Blume–Emery–Griffiths model on the star lattice, with J₁, J₂, J₃, J₄, K₁ and D

The infinite star lattice has sites (0,−5), (−5,0), (5,0), (3,1), (1,3), (0,5), repeated with periods (4,4) and (−4,8), with metric R² = x² + xy + y². Each site has a spin S = 0 or ±1, and H = Σ J SᵢSⱼ + Σ K Sᵢ²Sⱼ² + Σ D Sᵢ², counting each pair once, with couplings labelled by symmetry class.

class | R² | example | pairs per site
1 | 3 | (5,0) to (3,1) | 1
2 | 4 | (3,1) to (1,3) | 1/2
3 | 13 | (5,0) to (1,3) | 2
4 | 25 | (5,0) to (0,5) | 1

Bound the ground-state energy per site, E₀, for (J₁, J₂, J₃, J₄, K₁, D) = (10, 11, −2, −5, 10, 10), (3, 2, −1, 1, −3, 1), (3, 2, −1, 1, 1, 2) and (3, 1, 1, −1, 2, 2).

With spatial averages Q = ⟨S²⟩, C = ⟨SᵢSⱼ⟩ and X = ⟨Sᵢ²Sⱼ²⟩, the energy per site is E = J₁C₁ + (1/2)J₂C₂ + 2J₃C₃ + J₄C₄ + K₁X₁ + DQ. An inequality that holds in every state of a small cluster can be averaged over all the cluster's symmetry images. That makes it a linear constraint on these moments in any configuration, periodic or not. Below, a, b, c, … are the values on a cluster's sites, in order, and brackets give the classes of their pairs. Each step adds a constraint that the last optimum violates, and minimizes E again. The steps were picked from a wider search, with the final certificate known.

For (10, 11, −2, −5, 10, 10), E = 10Q + 10C₁ + (11/2)C₂ − 4C₃ − 5C₄ + 10X₁. Term by term, E ≥ −49/2 at the moments (Q, C₁, C₂, C₃, C₄, X₁) = (0, −1, −1, 1, 1, 0).
On the pair a (5,0), b (0,5) [in class 4], the integer N = a−b has ⟨N⟩ = 0 and ⟨N²⟩ = 2Q − 2C₄, so N(N−1) ≥ 0 gives L₁ = Q − C₄ ≥ 0. It was −1 at the last optimum; now linear programming gives E ≥ −39/2 at (0, −1, −1, 1, 0, 0).
On (5,0), (1,3) [in class 3], (a−b)(a−b−1) ≥ 0 gives L₂ = Q − C₃ ≥ 0. It was −1; now E ≥ −31/2 at (0, −1, −1, 0, 0, 0).
On (5,0), (3,1) [in class 1], ab + a²b² ≥ 0 in all 3² states, so L₃ = C₁ + X₁ ≥ 0. It was −1; now E ≥ −11/2 at (0, −1, −1, 0, 0, 1).
On (3,1), (1,3) [in class 2], a² + b² + 2ab ≥ 0 in all 3² states, so L₄ = Q + C₂ ≥ 0. It was −1; now E ≥ −9/2 at (1, −1, −1, 1, 1, 1).
On the triangle a (5,0), b (3,1), c (0,5) [ab in class 1; bc in 3; ac in 4], a² + c² + ab − 2ac − bc ≥ 0 in all 3³ states, so L₅ = 2Q + C₁ − C₃ − 2C₄ ≥ 0. It was −2; now E ≥ −2 at (1, 0, −1, 1, 1/2, 0).
On (5,0), (3,1), (1,3) [ab in 1; bc in 2; ac in 3], 2c² − ab − 2ac + 2bc + a²b² ≥ 0 in all 3³ states, so L₆ = 2Q − C₁ + 2C₂ − 2C₃ + X₁ ≥ 0. It was −2; now E ≥ −1/2 at (1, 0, −1, 0, 1, 0).
On (4,−1), (5,0), (3,1) [all pairs in class 1], −a² − b² − c² + a²b² + a²c² + b²c² ≥ −1 in all 3³ states, so L₇ = 1 − 3Q + 3X₁ ≥ 0. It was −2; now E ≥ −1/6 at (1/3, 0, −1/3, 0, 1/3, 0).
The certificate is E + 1/6 = (33/4)L₃ + 4L₄ + (5/2)L₅ + (3/4)L₆ + (1/6)L₇ + (1/2)X₁, in which no term is negative. From above, a search of periodic cells suggests S = 0 everywhere. Per cell SᵢSⱼ sums to 0 over 6, 0 over 3, 0 over 12 and 0 over 6 pairs, and the moments are (0, 0, 0, 0, 0, 0), so −1/6 ≤ E₀ ≤ 0. The gap, (1/6)·1 = 1/6, comes from L₇ = 1. The search did not close it.
Relative to the ordering energy (a uniformly random configuration’s energy minus this one’s), 100/9, the gap went 221%, 176%, 140%, 50%, 41%, 18%, 4.5%, 1.5%, and dropping one constraint widens it to 74% (L₃), 32% (L₄), 41% (L₅), 6.0% (L₆) or 4.5% (L₇).

For (3, 2, −1, 1, −3, 1), E = Q + 3C₁ + C₂ − 2C₃ + C₄ − 3X₁. With L₁ to L₇, E ≥ −9 at (1, −1, −1, 1, −1, 1).
On (4,−1), (5,0), (1,3) [ab in 1; ac, bc in 3], (a+b−2c)(a+b−2c−1) ≥ 0 gives L₈ = 3Q + C₁ − 4C₃ ≥ 0. It was −2; now E ≥ −8 at (1, −1, −1, 1/2, −1, 1).
On the sites of L₈, a² + b² + ab − ac − bc − a²b² ≥ 0 in all 3³ states, so L₉ = 2Q + C₁ − 2C₃ − X₁ ≥ 0. It was −1; now E ≥ −7 at (1, −1, −1, 0, −1, 1).
On the sites of L₆, a² + b² + ab + ac + bc − a²b² ≥ 0 in all 3³ states, so L₁₀ = 2Q + C₁ + C₂ + C₃ − X₁ ≥ 0. It was −1; now E ≥ −6 at (1, −1, 0, 0, −1, 1).
On the sites of L₅, a² + c² + ab + 2ac + bc ≥ 0 in all 3³ states, so L₁₁ = 2Q + C₁ + C₃ + 2C₄ ≥ 0. It was −1; now E ≥ −17/3 at (1, −1/3, −1, 1/3, −1, 1).
The certificate is E + 17/3 = (5/3)L₉ + L₁₀ + (1/3)L₁₁ + 5(1 − Q) + (1/3)(1 + C₄) + (1/3)(1 − X₁). Take S = −1 at (3,−4), (−1,−3), (4,−1), (7,0), (−4,1), (1,3), (−3,4), (0,5), (5,7); otherwise S = +1, with periods (12,0), (0,12) (18-site cell). Per cell SᵢSⱼ sums to −6 over 18, −9 over 9, 12 over 36 and −18 over 18 pairs, which matches the optimum, so E₀ = −17/3.
Relative to the ordering energy, −2/3 + 17/3 = 5, the gap went 67%, 47%, 27%, 6.7%, 0, and dropping one constraint reopens it to 32% (L₉), 17% (L₁₀) or 6.7% (L₁₁). For general couplings the multipliers are (J₁ − 2J₃)/3 on L₉, J₂/2 on L₁₀, (4J₁ − 3J₂ + 4J₃)/6 on L₁₁, 2J₁ − D on (1 − Q), (3J₂ + 3J₄ − 4J₁ − 4J₃)/3 on (1 + C₄) and (4J₃ − 2J₁ − 3J₂ − 6K₁)/6 on (1 − X₁). Varying K₁ alone, the proof holds for K₁ ≤ −8/3.

For (3, 2, −1, 1, 1, 2), E = 2Q + 3C₁ + C₂ − 2C₃ + C₄ + X₁. With L₁ to L₁₁, E ≥ −11/6 at (1, −2/3, −1, 1/3, −5/6, 2/3).
On the sites of L₃, −a² − b² + a²b² ≥ −1 in all 3² states, so L₁₂ = 1 − 2Q + X₁ ≥ 0. It was −1/3; now E ≥ −11/8 at (3/4, −1/2, −3/4, 1/4, −5/8, 1/2).
On the sites of L₆, b² + c² + ab + ac + 2bc ≥ 0 in all 3³ states, so L₁₃ = 2Q + C₁ + 2C₂ + C₃ ≥ 0. It was −1/4; now E ≥ −4/3 at (2/3, −1/3, −2/3, 1/3, −2/3, 1/3).
The certificate is E + 4/3 = L₃ + (2/3)L₄ + (4/3)L₉ + (1/2)L₁₁ + (4/3)L₁₂ + (1/6)L₁₃. Take S = −1 at (3,−4), (5,0), (−4,1), (1,3), (7,5), (0,7); S = +1 at (1,−4), (7,0), (3,1), (−4,3), (0,5), (5,7); otherwise S = 0, with periods (12,0), (0,12) (18-site cell). Per cell SᵢSⱼ sums to −6 over 18, −6 over 9, 12 over 36 and −12 over 18 pairs, which matches the optimum, so E₀ = −4/3.
Relative to the ordering energy, 16/9 + 4/3 = 28/9, the gap went 16%, 1.3%, 0, and dropping one constraint reopens it to 7.1% (L₃), 29% (L₉), 11% (L₁₁), 11% (L₁₂) or 1.3% (L₁₃). Dropping just L₄ costs nothing. The simpler choice of S = −1 where y ≡ 1 mod 4; S = +1 for 3; otherwise S = 0 (6-site cell) has moments (2/3, −1/3, −2/3, 1/3, 1/3, 1/3), so the certificate's nonzero term is L₁₁ = 2, and it lies (1/2)·2 = 1 above the lower bound.

For (3, 1, 1, −1, 2, 2), E = 2Q + 3C₁ + (1/2)C₂ + 2C₃ − C₄ + 2X₁. With L₁ to L₁₃, E ≥ −3/2 at (1/4, 0, 1/2, −1, 1/4, 0).
On the sites of L₂, b² + ab ≥ 0 in all 3² states, so L₁₄ = Q + C₃ ≥ 0. It was −3/4, but (1, −1, 1, −1, 1, 1) still reaches −3/2.
On a (4,−1), b (5,0), c (3,1), d (1,3) [ab, ac, bc in 1; cd in 2; ad, bd in 3], a² + b² + c² + 2ab + 2ac + ad + 2bc + bd + cd ≥ 0 in all 3⁴ states, so L₁₅ = 3Q + 6C₁ + C₂ + 2C₃ ≥ 0. It was −4; now E ≥ −29/60 at (11/30, −1/30, −1/6, −11/30, 11/30, 1/30).
On a (4,−1), b (5,0), c (3,1), d (1,3), add these lines, whose means follow the arrows:
  2d² → 2Q
  ab + ac + bc → 3C₁
  2cd → 2C₂
  2(ad + bd) → 4C₃
  a²b² + a²c² + b²c² → 3X₁
Over 3⁴ states the least sum is 0, so L₁₆ = 2Q + 3C₁ + 2C₂ + 4C₃ + 3X₁ ≥ 0. It was −16/15; now E ≥ −5/12 at (1/2, −1/6, 1/2, −1/2, 1/2, 1/6).
On the sites of L₅, 2c² − ab − 2ac + 2bc + a²b² ≥ 0 in all 3³ states, so L₁₇ = 2Q − C₁ + 2C₃ − 2C₄ + X₁ ≥ 0. It was −2/3; now E ≥ −1/12 at (1/2, −1/6, −1/6, −1/6, 1/2, 1/6).
The certificate is E + 1/12 = (17/16)L₃ + (1/12)L₇ + (3/8)L₁₅ + (1/16)L₁₆ + (1/2)L₁₇. Take S = −1 at (−1,−3), (4,−3), (7,0), (−4,3), (1,3), (1,8); S = +1 at (3,−4), (−3,−1), (3,1), (8,1), (−3,4), (0,7); otherwise S = 0, with periods (8,8), (−8,16) (24-site cell). Per cell SᵢSⱼ sums to −4 over 24, −2 over 12, −8 over 48 and 12 over 24 pairs, which matches the optimum, so E₀ = −1/12.
Relative to the ordering energy, 20/9 + 1/12 = 83/36, the gap went 61%, 61%, 17%, 14%, 0, and dropping one constraint reopens it to 9.5% (L₃), 0.72% (L₇), 61% (L₁₅), 2.9% (L₁₆) or 14% (L₁₇). For general couplings the multipliers are J₂ − 2J₃ − J₄ on L₁, (18J₄ + 18K₁ + 18D − 2J₁ − 11J₂ − 20J₃)/16 on L₃, (2J₁ + J₂ + 4J₃ − 6J₄ − 2K₁ − 6D)/12 on L₇, (2J₁ − J₂ + 4J₃ − 2J₄ − 2K₁ − 2D)/8 on L₁₅, (5J₂ + 2J₄ + 2K₁ + 2D − 2J₁ − 4J₃)/16 on L₁₆ and (2J₃ − J₂)/2 on L₁₇. Varying J₂ alone, the proof holds for 1 ≤ J₂ ≤ 2.

The searches whose results were kept took 0.2 s.